Stretching zero-point energy of methylarsine

Consider the 6 bonds of methylarsine (SMILES C[AsH2]), leaving out all other motion: 1 is C–As (1.994 Å, a = 1.48 Å⁻¹); 2 and 3 are C–H (1.100 Å, a = 1.94 Å⁻¹); 4 is C–H (1.098 Å, a = 1.94 Å⁻¹); 5 and 6 are As–H (1.533 Å, a = 1.54 Å⁻¹). With Δrᵢ a bond's extension and aᵢ its Morse parameter, let xᵢ = aᵢΔrᵢ ∈ ℝ, pᵢ = −i∂/∂xᵢ and yᵢ = 1 − exp(−xᵢ). Wilson's kinetic matrix and B3LYP/def2-SVP force constants, rounded and without couplings under 0.4%, give symmetric matrices g and f. In cm⁻¹, H = p·gp + y·fy, with

p·gp = 3.57p₁² + 68.2(p₂² + p₃² + p₄²) + 40.2(p₅² + p₆²) − 2.6(p₁p₂ + p₁p₃) − 3.1p₁p₄ − 0.1(p₁p₅ + p₁p₆) − 3.3p₂p₃ − 3.5(p₂p₄ + p₃p₄),
y·fy = 28100y₁² + 35900(y₂² + y₃²) + 36200y₄² + 29300(y₅² + y₆²) + 480(y₁y₂ + y₁y₃) + 340(y₁y₅ + y₁y₆) − 300(y₂y₆ + y₃y₅) − 280y₅y₆.

Bound its lowest eigenvalue E. All claims are about this model, not about experiment.

Bounds, including any figure marked "at least", are rounded outwards (lower ones down, upper ones up); within lower bounds, ε and d·η/2 are rounded up, and the bonds' energies down. The percentages below come from the printed numbers.

Uncoupled, each bond would be a Morse oscillator with energy √(gᵢᵢfᵢᵢ) − gᵢᵢ/4, in all 315.836 + 2·1547.680 + 1554.204 + 2·1075.243 = 7115.886. Since |2gᵢⱼpᵢpⱼ| ≤ ε(gᵢᵢpᵢ² + gⱼⱼpⱼ²) for ε = |gᵢⱼ|/√(gᵢᵢgⱼⱼ), and likewise for f, paying for the cross terms leaves the shares (0.722, 0.865, 0.865, 0.848, 0.995, 0.995) of the gᵢᵢ and (0.972, 0.987, 0.987, 1, 0.984, 0.984) of the fᵢᵢ. So E ≥ 264.68 + 2·1431.04 + 1432.46 + 2·1063.88 = 6686.98, and with one quantum in bond 1 the next level is at least 7212.49.

Completing a square with any vector field F(x) gives p·gp ≥ div F − F·g⁻¹F. Take F = N(y − η) for a matrix N with diagonal d, so that div F = Σdᵢ(1 − yᵢ), and put η = f⁻¹d/2. What remains is a quadratic form, and

E ≥ tr N − d·η/2 whenever f − Nᵀg⁻¹N ⪰ 0.

For N = diag(228.5, 1488.2, 1488.2, 1487.4, 1079.7, 1079.7) that matrix has the pivots 13100, 2900, 2320, 265, 219, 3.02, and E ≥ 6851.7 − 66.69. The choice N = √(gf) makes the matrix vanish. Its trace is half the sum of the harmonic frequencies 625.3, 2165.3, 2175.7, 3054.5, 3167.1, 3179.2, which before their rounding is at least 7183.569. It has d = (313.68, 1564.28, 1564.28, 1570.76, 1085.28, 1085.28) and η = (0.00498, 0.0218, 0.0218, 0.0217, 0.0187, 0.0187), whose unrounded values give d·η/2 ≤ 72.258.

From above, take the product of exp(−bᵢ(1 − mᵢ)xᵢ + bᵢyᵢ), with b = (88.72, 22.94, 22.94, 23.04, 27, 27) and means ⟨y⟩ = m = (0.00504, 0.0218, 0.0218, 0.0217, 0.0187, 0.0187). Its energy is 3521.69 (kinetic) + 3521.84 (variances) + 72.20 (m·fm). Ritz's method multiplies it by polynomials in y. Each distance below is to the best opposite bound, 7111.32642 or 7111.32707, relative to the anharmonic correction 72.258.

method | bound | distance | time
N diagonal | ≥ 6785.01 | 452% | 30 ms
N on bonds that meet (24 entries) | ≥ 7099.9 | 16% | 40 ms
N full (36 entries) | ≥ 7111.311 | 0.022% | 10 ms
degree 0 (1 function) | ≤ 7115.8 | 6.2% | 40 ms
degree 2 (28 functions) | ≤ 7111.414 | 0.12% | 40 ms
degree 4 (210 functions) | ≤ 7111.3278 | 0.0019% | 70 ms
degree 6 (924 functions) | ≤ 7111.32707 | 0.00090% | 70 ms

Temple's inequality, with the variance 0.06534 at degree 6 and the next level's bound 7212.49, gives E ≥ 7111.32642. That beats the full N. So 7111.32642 ≤ E ≤ 7111.32707 for methylarsine, and the uncoupled value is too high by at least 4.5.

Forcing some entries of N to zero, and maximizing its trace again, shows what the 5 kinds of pair with the largest |NᵢⱼNⱼᵢ| are worth; the loss is the fall in the lower bound. Couplings are relative to the geometric mean of the diagonal, and the correlation of the y's is the Ritz state's.

pairs | bonds | in g | in f | correlation | loss
(1,4) | C–As, C–H | −0.099 | 0 | −0.038 | 71
(2,4) (3,4) | C–H, C–H | −0.026 | 0 | −0.013 | 56
(2,3) | C–H, C–H | −0.024 | 0 | −0.012 | 37
(1,2) (1,3) | C–As, C–H | −0.083 | 0.008 | −0.035 | 78
(2,6) (3,5) | C–H, As–H | 0 | −0.005 | 0.002 | 11

For other masses, recalculate the full N, and the Ritz value at degree 6 with b and m adapted to the new g. A deuteron on bond 2 makes g₂₂ = 36.75 and 6701.981 ≤ E ≤ 6702.000. A deuteron on bond 4 makes g₄₄ = 36.75 and 6699.954 ≤ E ≤ 6699.973. A deuteron on bond 5 makes g₅₅ = 20.38 and 6803.771 ≤ E ≤ 6803.787. In this model deuterium therefore prefers bond 4 (C–H), by at least 2.0 cm⁻¹.

Gaps and ratios use the printed bounds unless stated. Intermediate decimals and uncertified values are each rounded from full precision. The final lower bound is from Temple's inequality.